Slowest relaxation of a stirred mixture of 5 species

N particles react by
A + B ⇌ 2B, k = 2 forward, 2 back
A + C ⇌ B + C, k = 1 forward, 1 back
A + E ⇌ B + D, k = 1 forward, 2 back
A + E ⇌ 2C, k = 2 forward, 4 back
B + D ⇌ B + E, k = 2 forward, 1 back
C + D ⇌ C + E, k = 2 forward, 1 back
D + E ⇌ 2E, k = 4 forward, 2 back
at rates k·nn′/N, or k·n(n − 1)/N for like reactants. Bound the master equation's least nonzero decay rate Δ, over all compositions, as N → ∞.

All bounds are rounded outwards (lower ones down, upper ones up). The percentage width comes from the printed bounds.

Write dp/dt = −Hp/N. Detailed balance holds at A:B:C:D:E = 1:1:1:1:2, so H is similar to a sum of positive terms hᵢⱼ, one for each pair of particles. It conserves n(C) + 2n(D) + 2n(E). Two particles: H = [[2,−4], [−2,4]] on AB,BB; H = [[1,−1], [−1,1]] on AC,BC; H = [[3,−2,0,−8], [−1,4,−1,0], [0,−2,1,0], [−2,0,0,8]] on AE,BD,BE,CC; H = [[2,−1], [−2,1]] on CD,CE; H = [[4,−4], [−4,4]] on DE,EE; and H = 0 on any other pair. So a pair term has norm at most 10.297.

Upper bounds. The fractions obey a′ = −2ab − ac − 3ae + 2b² + bc + 2bd + 4c², b′ = 2ab + ac + ae − 2b² − bc − 2bd, c′ = 4ae − 8c², d′ = ae − 4bd + be − 2cd + ce − 4de + 2e², e′ = −3ae + 4bd − be + 4c² + 2cd − ce + 4de − 2e². Near an equilibrium, linear observables are eigenfunctions up to an error of order 1/√N, so each nonzero eigenvalue x of the linearized dynamics is at least Δ. Among the species present, its matrix is minus the Jacobian. For absent species it is instead minus the rate matrix of one such particle in that background, which counts as lost when a reaction leaves two of them. A search for equilibria with low x gave these examples. By composition A:B:C:D:E,
1:0:0:0:0 has [[0,0,0,0,0], [0,2,0,0,0], [0,0,1,0,0], [0,0,0,0,0], [0,0,0,0,3]], x²(x − 1)(x − 2)(x − 3) = 0, so Δ ≤ 1.
1:1:0:0:0 has [[1,−1,0,0,0], [−1,1,0,0,0], [0,0,0,0,0], [0,0,0,2,−1], [0,0,0,−2,2]], x²(x − 2)(x² − 4x + 2) = 0, so Δ ≤ 2 − √2 ≤ 0.5858.
6:0:0:1:0 has [[0,0,0,0,0], [0,16,0,0,−6], [0,0,8,0,0], [0,0,0,0,0], [0,−2,0,0,22]]/7, x²(7x − 8)(49x² − 266x + 340) = 0, so Δ ≤ 8/7.
0:0:0:1:2 has [[6,−2,0,0,0], [−2,2,0,0,0], [0,0,0,0,0], [0,0,0,8,−4], [0,0,0,−8,4]]/3, x²(x − 4)(9x² − 24x + 8) = 0, so Δ ≤ (4 − 2√2)/3 ≤ 0.3906.
1:1:6:36:72 has [[224,−80,−48,−2,3], [−80,80,0,2,−1], [−288,0,96,0,−4], [−72,72,0,304,−152], [216,−72,−48,−304,154]]/116, x²(48778x³ − 360789x² + 759394x − 383794) = 0, so Δ ≤ 0.7389.
1:1:2:4:8 has [[28,−12,−16,−2,3], [−12,12,0,2,−1], [−32,0,32,0,−4], [−8,8,0,40,−20], [24,−8,−16,−40,22]]/16, x²(64x³ − 536x² + 1332x − 899) = 0, so Δ ≤ 1.093.

Lower bounds. H² sums products of pair terms that coincide (≥ 0), share one particle (T) or are disjoint (R ≥ 0). If T + tR ≥ κH for n particles and some fixed t, averaging over the n-subsets of N particles gives T + tR(n − 3)/(N − 3) ≥ κH(N − 2)/(n − 2). For large N the left side is at most H², so Δ ≥ κ/(n − 2). For n = 3, κ is the least generalized eigenvalue away from the zero mode. On the worst classes of connected states on which H acts:
AAB,ABB,BBB: H = [[4,−4,0], [−4,8,−12], [0,−4,12]], T = [[8,−24,48], [−24,80,−168], [16,−56,120]], κ² − 12κ + 4 = 0, κ = 6 − 4√2
AAC,ABC,BBC: H = [[2,−1,0], [−2,4,−6], [0,−3,6]], T = [[2,−4,6], [−8,20,−32], [6,−16,26]], 3κ² − 16κ + 4 = 0, κ = (8 − 2√13)/3
AAE,ABD,ABE,ACC,BBD,BBE,BCC: H = [[6,−2,0,−8,0,0,0], [−2,6,−1,0,−4,0,0], [0,−2,6,0,−4,−4,−8], [−4,0,0,10,0,0,−2], [0,−2,−1,0,12,−2,0], [0,0,−2,0,−4,6,0], [0,0,−2,−2,0,0,10]], T = [[18,−10,0,−40,8,0,16], [−10,18,−3,8,−44,12,8], [0,−6,24,16,−20,−20,−40], [−20,4,4,52,0,0,−36], [4,−22,−5,0,100,−22,0], [0,12,−10,0,−44,22,16], [8,4,−10,−36,0,8,36]], 30κ⁶ − 593κ⁵ + 3678κ⁴ − 6066κ³ − 9586κ² + 21923κ − 794 = 0, κ = −1.658
ACD,ACE,BCD,BCE,CCC: H = [[3,−1,−1,0,0], [−2,5,−2,−1,−24], [−1,−1,7,−2,0], [0,−1,−4,3,0], [0,−2,0,0,24]], T = [[4,−4,−6,3,24], [−8,46,−4,−4,−432], [−6,−2,32,−11,0], [6,−4,−22,10,24], [4,−36,0,2,384]], 9κ⁴ − 210κ³ + 1146κ² − 1776κ + 608 = 0, κ = 0.4761
ADE,AEE,BDD,BDE,BEE,CCD,CCE: H = [[7,−4,−4,0,0,−8,0], [−4,10,0,−2,0,0,−8], [−1,0,8,−1,0,0,0], [0,−2,−4,9,−6,0,0], [0,0,0,−6,6,0,0], [−2,0,0,0,0,12,−2], [0,−4,0,0,0,−4,10]], T = [[26,−36,−32,10,0,−64,48], [−36,66,24,−24,8,64,−72], [−8,6,32,−12,6,0,0], [10,−24,−48,70,−48,0,8], [0,8,24,−48,34,0,0], [−16,16,0,0,0,76,−38], [24,−36,0,4,0,−76,54]], 261κ⁶ − 6183κ⁵ + 48623κ⁴ − 135517κ³ + 42712κ² + 205056κ + 16080 = 0, κ = −0.8983
CDD,CDE,CEE: H = [[4,−1,0], [−4,7,−6], [0,−6,6]], T = [[8,−8,6], [−32,48,−40], [24,−40,34]], 3κ² − 23κ + 16 = 0, κ = (23 − √337)/6
That proves nothing.
For n = 4, t = 1, κ is the least generalized eigenvalue away from the zero mode. On the worst classes of connected states on which H acts:
AAAB,AABB,ABBB,BBBB: H = [[6,−4,0,0], [−6,12,−12,0], [0,−8,18,−24], [0,0,−6,24]], T + R = [[24,−48,48,0], [−72,192,−288,288], [48,−192,456,−864], [0,48,−216,576]], (κ − 12)(κ² − 30κ + 24) = 0, κ = 15 − √201
AAAC,AABC,ABBC,BBBC: H = [[3,−1,0,0], [−3,7,−6,0], [0,−6,11,−15], [0,0,−5,15]], T + R = [[6,−8,6,0], [−24,58,−80,90], [18,−80,178,−312], [0,30,−104,222]], 15κ³ − 362κ² + 1752κ − 1024 = 0, κ = 0.6763
the 10 states connected to AAAE: κ = −1.150
the 8 states connected to AACD: κ = 0.8167
the 13 states connected to AADE: κ = −0.9134
the 8 states connected to ACDD: κ = 1.046
the 10 states connected to ADDE: κ = −0.2727
CDDD,CDDE,CDEE,CEEE: H = [[6,−1,0,0], [−6,13,−6,0], [0,−12,16,−15], [0,0,−10,15]], T + R = [[24,−16,6,0], [−96,168,−136,90], [72,−272,370,−360], [0,120,−240,270]], 3κ³ − 101κ² + 770κ − 1152 = 0, κ = 1.980
That proves nothing.

Lower bounds on Δ as n grows. Knabe's version uses only the n-particle gap ε and the pair term's norm, and the other columns are κ/(n − 2):
n | largest matrix | gap ε of H ≥ | Knabe (ε − 10.297)/(n − 2) | t = 0 | t = 1 | t = 100 | seconds
3 | 7 | 1.802 | none | fails (≈ −1.7) | fails (≈ −1.7) | fails (≈ −1.7) | 0.03
4 | 13 | 2.669 | none | fails (≈ −0.69) | fails (≈ −0.57) | fails (≈ −0.16) | 0.04
5 | 19 | 3.459 | none | fails (≈ −0.35) | fails (≈ −0.12) | 0.277 | 0.07
7 | 39 | 4.797 | none | 0.00562 | 0.226 | 0.345 | 0.2
10 | 90 | 6.423 | none | 0.173 | 0.291 | 0.368 | 0.4
15 | 239 | 8.732 | none | 0.260 | 0.330 | 0.379 | 3

So 0.379 ≤ Δ ≤ 0.3906, a width of 3.0% of the upper bound. A worst state (uncertified) at n = 15, t = 100 has mean composition <1:4:5:30:61%, against 0:0:0:33:67% for the best equilibrium above.